Is there a gap in a qutrit chain with the move 11 ↔ 20?

Each site of an infinite chain has the states |0⟩, |1⟩, |2⟩, and H = Σhᵢ, where hᵢ acts on 2 consecutive sites as P₁ + 2P₂, with orthogonal projectors on
P₁: 2|11⟩ − 3|20⟩
P₂: the span of |02⟩, |22⟩
Bound Δ, the infimum of the positive spectrum over all finite defects and domain walls between zero-energy states.

All bounds are rounded outwards (lower ones down, upper ones up). The percentage width comes from the printed bounds, as does the percentage after “at least”, which is rounded down.

The moves conserve the count N(1) + 2N(2). Up to period 3, the repeating patterns on which no term acts are 0, 01, 12 and 001.

Upper bounds. H maps a finite defect in such patterns only to other shapes and positions of it, and any positive level among these is at least Δ. A search of thousands of defects for low levels gave these examples:
- …000 22 000… and …000 211 000… form a closed class, which stays in place. On it 13H = [[61,−6], [−6,30]]. Here the lowest level is (91 − √1105)/26 ≤ 2.222.
- …000 2 000… and …000 11 000… form a closed class, which stays in place. On it 13H = [[35,−6], [−6,4]]. Here the lowest level is (39 − √1105)/26 ≤ 0.2215.
- …000 12 000…, …000 111 000… and …000 201 000… form a closed class, which stays in place. On it 13H = [[9,−6,0], [−6,8,−6], [0,−6,35]]. Here the lowest level is at most 0.143594, a root of 169x³ − 676x² + 595x − 72.

On 3 sites, h₁+h₂ splits the strings on which it acts into connected classes:
002 (and 4 more with this spectrum): 2
011 020 (and 2 more with this spectrum): [[4,−6], [−6,35]]/13, characteristic polynomial 13x² − 39x + 8, eigenvalues (39 − √1105)/26, (39 + √1105)/26
022 (and 1 more with this spectrum): 4
110 200: [[4,−6], [−6,9]]/13, eigenvalues 0, 1
111 120 201: [[8,−6,−6], [−6,9,0], [−6,0,9]]/13, eigenvalues 0, 9/13, 17/13

Lower bounds. Let εₘ be the least nonzero level of m consecutive terms with open ends. Terms more than 1 apart commute, so their products are ≥ 0, and ‖h‖ ≤ 2. Squaring the block and adding its translates, as Knabe did, then gives Δ ≥ (mεₘ − 2)/(m − 1), which no length below makes positive. More flexibly, a semidefinite program makes Σᵢⱼhᵢhⱼ/(m − |i − j|) − γΣhᵢ/m + Y⊗1 − 1⊗Y ≥ 0 on the block, where Y acts on the excited states of m − 1 terms, within each class of strings that they connect. Over all translates Y cancels and only distant products are missing, so H² ≥ γH and Δ ≥ γ.
m | largest matrix | εₘ ≥ | in the class of | unknowns in Y | γ | seconds
2 | 3 | 0.2214 | 011 | 3 | fails (≈ −0.91) | 0.01
3 | 5 | 0.0606 | 1111 | 20 | fails (≈ −0.29) | 0.03
4 | 8 | 0.0606 | 11110 | 94 | 0.143593 | 0.5
5 | 13 | 0.0606 | 111100 | – | not run | 0.09
6 | 21 | 0.0606 | 1111000 | – | not run | 0.3
7 | 34 | 0.0606 | 11110000 | – | not run | 0.8

What mattered at m = 4. Each version of that inequality is limited by a worst block state (uncertified), whose products at distance 0, 1, … add up to about the best γ, in units of its energy. With Y = 0 it has 28, 44, 28, ≈0% of its energy on successive terms, whereas Y forces equal shares.
version | % of its energy in the leading parts of h | products by distance | γ
Y = 0 | P₁: 59, P₂: 41 | 1.405, −1.925, 0.233, ≈0 | none
no products beyond distance 1 | P₁: 63, P₂: 37 | 1.371, −1.772 | none
full | P₁: 74, P₂: 26 | 1.263, −1.119, ≈0, ≈0 | 0.143593

So 0.143593 ≤ Δ ≤ 0.143594, a width of under 0.001% of the upper bound. The level ε₇ ≤ 0.0607, with 30, 40, 30, ≈0, ≈0, ≈0, ≈0% of its energy on successive terms (averaged over its degenerate states), lies at least 57% below Δ: the ends put it inside the bulk gap.